Ground state of 6 logarithmic charges on the half-line x > −4 beside 2 fixed charges

6 classical unit charges move on the half-line x > −4, with the pair energy −ln|x − x′|. Each also has the energy U(x) = x − ln|x + 4| − 5 ln|x|, from a uniform field, a charge 1 fixed at −4 and a charge 5 fixed at 0. Find the lowest energy E₀, and how many charges lie on each side of 0.

Bounds, including the cost of any other n, are rounded outwards (lower ones down, upper ones up). Gaps come from the printed bounds.

With the order fixed, and the number n of charges left of 0, every term is convex, so the energy lies above its tangent plane and a stationary point is that sector's minimum. Following Stieltjes, let y = Π(x − x_i). The force on x_i from the other mobile charges is y″/(2y′), and must equal U′ = 1 − 1/(x + 4) − 5/x. So (x² + 4x)y″ + (−2x² + 4x + 40)y′ vanishes at all 6 zeros of y, and is a multiple of y. The leading power fixes the factor as −12x + λ, with λ still free.

Moving −12xy to the left leaves a tridiagonal eigenvalue problem for λ:
1 ↦ 12x
x ↦ 10x² + 4x + 40
x² ↦ 8x³ + 10x² + 88x
x³ ↦ 6x⁴ + 18x³ + 144x²
x⁴ ↦ 4x⁵ + 28x⁴ + 208x³
x⁵ ↦ 2x⁶ + 40x⁵ + 280x⁴
x⁶ ↦ 54x⁶ + 360x⁵
The leading minors of λ minus this matrix, by the three-term recursion, are
λ
λ² − 4λ − 480
λ³ − 14λ² − 1320λ + 4800
λ⁴ − 32λ³ − 2220λ² + 33168λ + 466560
λ⁵ − 60λ⁴ − 2572λ³ + 112800λ² + 1185216λ − 19054080
λ⁶ − 100λ⁵ − 1292λ⁴ + 251520λ³ − 840384λ² − 103610880λ + 239616000
λ⁷ − 154λ⁶ + 3388λ⁵ + 364488λ⁴ − 12570624λ³ − 139446144λ² + 4981248000λ + 779673600

The last has 7 real roots. Each gives a y with a different n, as isolating its zeros in interval arithmetic shows, so every sector is covered. Σx and E use the unrounded zeros.
λ | Σx | zeros | n | E, at least
−43.425 | 48.712 | 2.427, 4.099, 6.101, 8.555, 11.653, 15.878 | 0 | −47.7674
−21.569 | 37.785 | −3.649, 3.066, 5.124, 7.598, 10.707, 14.938 | 1 | −57.4757
−0.156 | 27.078 | −3.773, −3.189, 3.942, 6.512, 9.664, 13.921 | 2 | −62.8549
21.203 | 16.398 | −3.83, −3.42, −2.722, 5.152, 8.446, 12.772 | 3 | −64.231831
42.965 | 5.517 | −3.865, −3.544, −3.03, −2.289, 6.859, 11.387 | 4 | −61.7212
65.577 | −5.789 | −3.888, −3.626, −3.213, −2.647, −1.913, 9.499 | 5 | −55.2727
89.404 | −17.702 | −3.906, −3.685, −3.34, −2.876, −2.296, −1.6 | 6 | −44.6603
Each sector attains its E, so −64.231831 ≤ E₀ ≤ −64.231830, with n = 3. Any other n costs at least 1.3 more. For n = 3, y ≈ x⁶ − 16.40x⁵ − 12.94x⁴ + 779.9x³ + 648.7x² − 10504x − 19816.

Cluster bounds, for comparison. Averaging over all subsets of m charges, E is 30/(m(m − 1)) times the mean energy of a subset in the weaker field tU, with t = (m − 1)/5. The same equation gives a subset's minimum. The last column is the gap per pair, relative to the unit coupling.
m | t | best positions | minimum | factor | lower bound | gap
2 | 1/5 | −3.638, 9.292 | −5.26355 | 15 | −78.954 | 98%
3 | 2/5 | −3.645, 5.156, 12.042 | −13.86142 | 5 | −69.308 | 34%
4 | 3/5 | −3.784, −2.961, 5.998, 11.744 | −27.01155 | 5/2 | −67.529 | 22%
5 | 4/5 | −3.778, −3.101, 4.65, 8.205, 13.052 | −43.44936 | 3/2 | −65.175 | 6.3%